A lower bound worked in full for FSO with S–F at 3.3 Å, (3e, 3o)

The model geometry is Cs, with these bond lengths in Å: S–O 1.47; S–F 1.63. Angle: F–S–O 109°. From there S–F is set to 3.3 Å, the pieces moving rigidly. H is the Coulomb Hamiltonian of 3 electrons in the 3 natural orbitals of a ²A″ CASSCF/cc-pVDZ solution, with 15 inner orbitals (12 a′, 3 a″) kept full.

Orbitals (Cs labels; main atomic weights):
1 (a′): σ(S–F); F 2p 52%, S 3p 30%
2 (a″): π*(S–O); S 3p 66%, O 2p 33%
3 (a′): σ*(S–F); F 2p 47%, S 3p 35%

With E_pq = Σ_σ a†_pσ a_qσ, and leaving out the constant energy of the nuclei and inner orbitals, H = Σ h_pq E_pq + ½ Σ (pq|rs)(E_pq E_rs − δ_qr E_ps). The integrals below, rounded to whole millihartrees (mEh), define this finite model, whose lower bounds say nothing about the continuum. Those not related to them by permutation symmetry are zero.
h₁₁ = −1059, h₂₂ = −939, h₃₃ = −1028, h₁₃ = −95
(11|11) = 428, (22|22) = 439, (33|33) = 426, (11|22) = 271, (11|33) = 426, (22|33) = 282
(12|12) = 9, (13|13) = 265, (23|23) = 10
(11|13) = 133, (12|23) = −9, (13|22) = −124, (13|33) = 121

Enclose its lowest doublet energy E by a trial state and a certificate short enough to check.

Energy bounds are rounded outwards (lower ones down, upper ones up), and floors on eigenvalues and the certificate's constant are rounded down. Gaps come from the printed energies.

The determinant Φ with occupations |210⟩ has E₀ = 2h₁₁ + h₂₂ + (11|11) + 2(11|22) − (12|12) = −2096. These orthogonal functions have its spin:
E₃₁²Φ/2, with coupling to Φ (13|13) = 265, lies −2h₁₁ + 2h₃₃ − (11|11) + (33|33) − 2(11|22) + 2(22|33) + (12|12) − (23|23) = 81 above it
On Φ and these, H − E₀ has the lower triangle [0; 265, 81]. The coefficients 1, −0.86 give E ≤ −2096 − 395.8924/1.7396 ≤ −2323.57. Full CI, which is numerically exact, gives E ≤ −2331.819, so the correlation energy E₀ − E is 235.819 mEh.

On 3 electrons, H is a sum over pairs of K = (h + h′)/2 + v, where h and h′ act on the pair's two electrons and v is their repulsion. A doublet has on average 1.5 singlet and 1.5 triplet pairs. Each costs at least K's lowest eigenvalue for its spin (the D condition). The normalized pair 11 has 2×(−1059)/2 + 428 = −631.0, and 12 has (−1059 − 939)/2 + 271 ± 9. Here are K's blocks, as rounded lower triangles, each with a floor on its eigenvalues that was proved by exact elimination.
Singlet 11, 13, 22, 33: [−631.0; 120.9, −352.5; 9.0, −12.7, −500.0; 265.0, 103.9, 10.0, −602.0] ≥ −882.5
Singlet 12, 23: [−719.0; −180.5, −691.5] ≥ −886.3
Triplet 12, 23: [−737.0; 162.5, −711.5] ≥ −887.3
Triplet 13: −882.5
So E ≥ −1.5×886.3 − 1.5×887.3 = −2660.4, a gap of 139% of the correlation energy.

Holes give the Q condition. The full shell has the Fock elements F₁₁ = −1059 + 428 + 2×271 − 9 + 2×426 − 265 = 489, F₂₂ = −939 + 439 + 2×271 − 9 + 2×282 − 10 = 587, F₃₃ = −1028 + 426 + 2×426 − 265 + 2×282 − 10 = 539 and F₁₃ = −80, and the energy tr(h + F) = −1411. Its 3 holes have −F for h and the same repulsion, and form 1.5 singlet and 1.5 triplet pairs.
Singlet 11, 13, 22, 33: [−61.0; 244.7, 177.0; 9.0, −12.7, −148.0; 265.0, 227.7, 10.0, −113.0] ≥ −353.4
Singlet 12, 23: [−258.0; −93.0, −271.0] ≥ −357.8
Triplet 12, 23: [−276.0; 75.0, −291.0] ≥ −358.9
Triplet 13: −353.0
So E ≥ −1411 − 1.5×357.8 − 1.5×358.9 ≥ −2486.1, a gap of 65%.

Subtracting squares first does better. Let γ_pq = ⟨E_pq⟩ and Γ_pq,rs = Σ_στ ⟨a†_pσ a†_qτ a_sτ a_rσ⟩ = Γ_qp,sr = Γ_rs,pq in a real state, so that ⟨H⟩ = Σ h_pq γ_pq + ½ Σ (pr|qs) Γ_pq,rs. ‖B‖² is ⟨B†B⟩ summed over any spin components, and P†_pq = a†_p↑a†_q↓ + a†_q↑a†_p↓ (one term if p = q).
s₁ = ‖P†₁₁ + 0.92P†₁₃ + 0.85P†₃₃‖² = 3.4153 − 1.8464γ₁₁ − 1.5689γ₃₃ − 3.404γ₁₃ + 0.5Γ₁₁,₁₁ + 0.8464Γ₁₃,₁₃ + 0.8464Γ₁₃,₃₁ + 0.36125Γ₃₃,₃₃ + 1.84Γ₁₁,₁₃ + 0.85Γ₁₁,₃₃ + 1.564Γ₁₃,₃₃

In ⟨H⟩ − 191.1s₁, these coefficients change:
constant: −3.4153×191.1 ≥ −652.67
γ₁₁: −1059 + 1.8464×191.1 ≈ −706.15
γ₃₃: −1028 + 1.5689×191.1 ≈ −728.18
γ₁₃: −190 + 3.404×191.1 ≈ 460.5
Γ₁₁,₁₁: 214 − 0.5×191.1 = 118.45
Γ₁₃,₁₃: 426 − 0.8464×191.1 ≈ 264.25
Γ₁₃,₃₁: 265 − 0.8464×191.1 ≈ 103.25
Γ₃₃,₃₃: 213 − 0.36125×191.1 ≈ 143.97
Γ₁₁,₁₃: 266 − 1.84×191.1 ≈ −85.62
Γ₁₁,₃₃: 265 − 0.85×191.1 ≈ 102.57
Γ₁₃,₃₃: 242 − 1.564×191.1 ≈ −56.88
Sharing each, unrounded, among its equal moments gives new integrals, and a new K.
Singlet 11, 13, 22, 33: [−469.25; 102.27, −349.66; 9.00, −12.73, −500.00; 102.57, 122.59, 10.00, −440.25] ≥ −558.47
Singlet 12, 23: [−542.58; −17.87, −541.59] ≥ −559.97
Triplet 12, 23: [−560.58; −0.13, −561.59] ≥ −561.61
Triplet 13: at least −556.17
So E ≥ −652.67 − 1.5×559.97 − 1.5×561.61 = −2335.04, a gap of 1.4%, and with the short trial state −2335.04 ≤ E ≤ −2323.57.

What each square buys, with the weights optimized afresh each time:
square | E ≥ with those up to it | E ≥ with all but it
s₁ | −2335.1 | −2661

A semidefinite program over all squares of aa, a†a† and a†a (DQG) certifies −2332.473 (a gap of 0.28%, in 0.01 s). Adding T1 and T2′, the sums of two squares of cubic operators whose three-electron terms cancel, gives −2331.820 (exact but for rounding).